TM gap above band 2 of a rectangular photonic crystal of round rods, with plane group pm

Light in the plane of an infinite crystal obeys −∇²E = (2πν)² εE, for the field perpendicular to the plane, where ν is 1 over the vacuum wavelength. The cell is spanned by perpendicular vectors of lengths 1 and 1.5. With centres in fractional coordinates, ε = 12 in a disc of radius 0.16 centred at (0, 0); ε = 12 in a disc of radius 0.12 centred at (1/2, 0.3); and ε = 1 elsewhere. Bound max ν₂(k) and min ν₃(k) over the Brillouin zone.

Bounds, including that on |k|, are rounded outwards (lower ones down, upper ones up). So are the percentages that bound gap/midgap, which come from the printed bounds on ν.

Wave vectors are listed in the reciprocal basis, so exp(2πi G·r) is periodic for integers G = (h, j), and |G|² = h² + (4/9)j². The discs fill f = π×0.16²/1.5 ≈ 0.05362 and π×0.12²/1.5 ≈ 0.03016 of the cell. So ε has mean 1.922 and Fourier coefficients 11 × Σ f F S, where F = 2J₁(x)/x at x = 2π|G| × radius, and S is the mean of exp(−2πi G·r) over the centres. These are the first few, with each entry calculated from unrounded values:

G | G² | x | F | S | coefficient
(0, 1) | 4/9 | 0.67, 0.50 | 0.945, 0.969 | 1, −0.309 − 0.951i | 0.458 − 0.306i
(1, 0) | 1 | 1.01, 0.75 | 0.879, 0.931 | 1, −1 | 0.210
(1, 1) | 13/9 | 1.21, 0.91 | 0.828, 0.901 | 1, 0.309 + 0.951i | 0.581 + 0.284i
(0, 2) | 16/9 | 1.34, 1.01 | 0.792, 0.879 | 1, −0.809 + 0.588i | 0.231 + 0.171i
(1, 2) | 25/9 | 1.68, 1.26 | 0.688, 0.815 | 1, 0.809 − 0.588i | 0.624 − 0.159i
(2, 0) | 4 | 2.01, 1.51 | 0.573, 0.741 | 1, 1 | 0.584
(0, 3) | 4 | 2.01, 1.51 | 0.573, 0.741 | 1, 0.809 + 0.588i | 0.537 + 0.145i

Write [g] for a function's matrix in the kept plane waves. Ritz's method, with [ε], gives upper bounds. By Cauchy–Schwarz, multiplication by a positive g is at least the operator that is [1/g]⁻¹ on those waves and 0 on the rest. Apply that to g = c − ε, with a constant c > 12. The omitted waves then decouple and see ε = c. So replacing [ε] by c − [1/g]⁻¹ gives lower bounds, so long as each omitted wave has |k + G|² ≥ cν².

For example, at k = (0, 1/2) keep the two waves with |k + G|² = 1/9, the next having 1. The better standing wave puts 0.08378 + 0.05005 of its square in the discs, so ν₁² ≤ (1/9)/(0.13383×12 + 0.86617×1), or ν₁ ≤ 0.213. For ν = 0.185, c ≈ 29.218, and the replacement's larger eigenvalue is c − 1/(0.13383×0.0580788 + 0.86617×0.0354384) ≈ 3.2226, at most |k|²/ν² ≈ 3.2465. So ν₁ ≥ 0.185 there.

Symmetry and time reversal leave 1/4 of the zone, a quadrilateral with corners Γ = (0, 0), Y = (0, 1/2), X = (1/2, 0) and S = (1/2, 1/2). There |k| ≤ 0.601, so c = (least omitted |G| − 0.601)²/0.62², rounded down, serves up to ν = 0.62. Where a coarse search puts the edges:

waves | next G² | c | ν₂ at (1/8, 0) | ν₃ at (1/4, 1/2) | time
15 | 4 | 5.09 | ≤ 0.385, no lower bound | ≤ 0.535, no lower bound | 3 ms
47 | 97/9 | 18.7 | [0.348, 0.369] | [0.489, 0.513] | 10 ms
133 | 256/9 | 58.2 | [0.3645, 0.3677] | [0.5062, 0.5086] | 92 ms
349 | 676/9 | 169 | [0.36682, 0.36740] | [0.50784, 0.50829] | 0.9 s

With 349 waves, the symmetry points and corners have:

k | vacuum ν² | ν₂ | ν₃
Γ | 0, 4/9 (×2) | [0.366, 0.367] | [0.516, 0.518]
Y | 1/9 (×2), 1 (×2) | [0.268, 0.270] | [0.514, 0.516]
X | 1/4 (×2), 25/36 (×4) | [0.335, 0.336] | [0.578, 0.579]
S | 13/36 (×4) | [0.352, 0.354] | [0.542, 0.543]

The quadratic form is convex in k. So on a triangle, the top Ritz value in the centre's two lowest states is greatest at a corner, and bounds ν₂ from above. Five triangles give ν₂ ≤ 0.4015:

corners | its ν there
Γ, Y, (1/4, 1/4) | 0.4015, 0.2903, 0.3590
Γ, X, (1/4, 1/4) | 0.3940, 0.3929, 0.3609
(1/4, 1/4), Y, (1/4, 1/2) | 0.3697, 0.2756, 0.3231
(1/4, 1/4), (1/4, 1/2), S | 0.3542, 0.3303, 0.3900
(1/4, 1/4), X, S | 0.3806, 0.3554, 0.3791

For ν₃, take the lower-bound form, replace it by its tangent in k at the centre, and add a large penalty, of rank two, on its own two lowest states there. The least eigenvalue is then at most ν₃², and concave in k, so it's least at a corner. Five triangles give ν₃ ≥ 0.4661:

corners | its ν there
Γ, Y, (1/4, 1/4) | 0.4761, 0.4822, 0.5030
Γ, X, (1/4, 1/4) | 0.4661, 0.5175, 0.5098
(1/4, 1/4), Y, (1/4, 1/2) | 0.5026, 0.4945, 0.4998
(1/4, 1/4), (1/4, 1/2), S | 0.5038, 0.4936, 0.4998
(1/4, 1/4), X, S | 0.4870, 0.5566, 0.5043

Now bisect the worst cell repeatedly, each half keeping its parent's bound if that is better.

triangles | max ν₂ ≤ | min ν₃ ≥ | gap/midgap ≥ | time
2 + 2 | 0.4446 | 0.3966 | not proved | 0.7 s
5 + 5 | 0.4015 | 0.4661 | 14.8% | 2.2 s
20 + 20 | 0.3720 | 0.5002 | 29.3% | 9.6 s
80 + 80 | 0.3676 | 0.5075 | 31.9% | 38 s

So 0.3676 < ν < 0.5075 has no TM mode. Conversely ν₂ ≥ 0.3669 at (3/16, 0) and ν₃ ≤ 0.5081 at (9/32, 1/2), which encloses both edges and limits the ratio to 32.3%. Before rounding, the cutoff's uncertainty in those two levels makes up 89% of the enclosures' combined width. Those two Ritz states hold 85% and 37% of their electric energy where ε = 12.

TE modes fill this gap: band 2 runs from below 0.323 at Y to above 0.581 at Γ.

With 147 waves and other sizes:

radius | max ν₂ | min ν₃
0.145, 0.105 | [0.385, 0.392] | [0.521, 0.525]
0.155, 0.115 | [0.369, 0.376] | [0.510, 0.514]
0.165, 0.125 | [0.355, 0.361] | [0.499, 0.504]
0.175, 0.135 | [0.343, 0.348] | [0.487, 0.492]

Raising ε anywhere lowers every frequency, so 0.392 < ν < 0.487 stays free of TM modes even if each radius errs independently by up to 0.015.